A one-dimensional cluster A₃B with contact forces

The real line holds three bosons A of mass 2 and one particle B of mass 3. H = Σpᵢ²/2mᵢ + Σgᵢⱼδ(xᵢ − xⱼ) over six pairs (ħ = 1), where g(AA) = −2 and g(AB) = −1. Is A₃B stable, and where is the bottom E of its spectrum?

Decimal bounds, including those on the margin of stability, are rounded outwards (lower ones down, upper ones up). Percentages come from the printed bounds.

A pair of reduced mass μ has the cusp exp(−κ|x|), with κ = −μg: κ(AA) = 2 × 1 = 2 and κ(AB) = 1 × 6/5 = 6/5. So A₂ is bound at −½ × 2 × 2 = −2 and AB is bound at −½ × 6/5 × 1 = −3/5.

Hall–Post: the internal kinetic energy is the sum of the pairs' relative ones with weights (mᵢ + mⱼ)/9, and each weight divides that pair's energy. That gives E ≥ −3 × 2/(4/9) − 3 × (3/5)/(5/9) = −837/50 = −16.7400.

Barta: E is at least the least Hψ/ψ of any positive ψ. The product ψ of the six cusps cancels every δ, and decays in each gap at the rate a = Σκ of the pairs spanning it. With vᵢ = −∂ᵢ ln ψ/mᵢ, the two orderings up to reflection have
ordering | a | v | Hψ/ψ = −Σ½mv² | probability
AAAB | 26/5, 32/5, 18/5 | −13/5, −3/5, 7/5, 6/5 | −169/25 − 9/25 − 49/25 − 54/25 = −281/25 | 13/22
AABA | 26/5, 32/5, 26/5 | −13/5, −3/5, 2/5, 13/5 | −169/25 − 9/25 − 6/25 − 169/25 = −353/25 | 9/22
The least value, in AABA, proves E ≥ −353/25 = −14.1200. The probabilities go as 1/Πa, and averaging gives E ≤ −683/55 ≤ −12.4181.

The v need not be a gradient. Squaring ∂ᵢ + mᵢvᵢ proves E ≥ −max Σ½mv² whenever the separation speeds of two neighbours, before and after their exchange, add up to at least −2g: 4 for AA and 2 for AB. The optimum rounds to this, with v reversed and negated in mirror images.
ordering | v | Σ½mv²
AAAB | −2.71, −0.71, 1.29, 1.41 | 12.49445
AABA | −2.53, −0.53, 0.47, 2.35 | 12.53565
In AAAB, for instance, AA has 2 × 2 = 4 and AB has 0.12 + 1.88 = 2 with AABA. Hence E ≥ −12.53565.

For an upper bound, let the rate in a gap depend freely on the two groups that it separates: a = 5.1 for A–A₂B, 4 for B–A₃ and 6.5 for A₂–AB.
ordering | probability | v | Σ½mv² | contacts Σga
AAAB | 0.5604 | −2.55, −0.7, 1.25, 4/3 | 11.22 | −10.2 − 13 − 4 = −27.2
AABA | 0.4396 | −2.55, −0.7, 7/15, 2.55 | 13.82 | −10.2 − 6.5 − 5.1 = −21.8
The unrounded entries give E ≤ −12.4618, and sums of 3, 8 and 24 such functions, with identical particles told apart and then symmetrized, give −12.4749, −12.4840 and −12.4860 (0.74 s).

Against E ≤ −12.4860, relative gaps are 34% for Hall–Post, 13% for Barta and 0.22% for the unrounded v, whose bound is −12.5140 (6 ms). Uncertified, the optimum's multipliers (and the trial state) give probability 0.525 (0.545) to AAAB and 0.475 (0.455) to AABA, while ⟨δ⟩ is 2.94 (2.93) for AA and 2.45 (2.45) for AB.

The same bound on the fragments gives thresholds of −8 for B + A₃, at least −4.1055 for A + A₂B and −13/5 for A₂ + AB. So A₃B is stable, by at least 4.4860 and at most 4.5140, against B + A₃.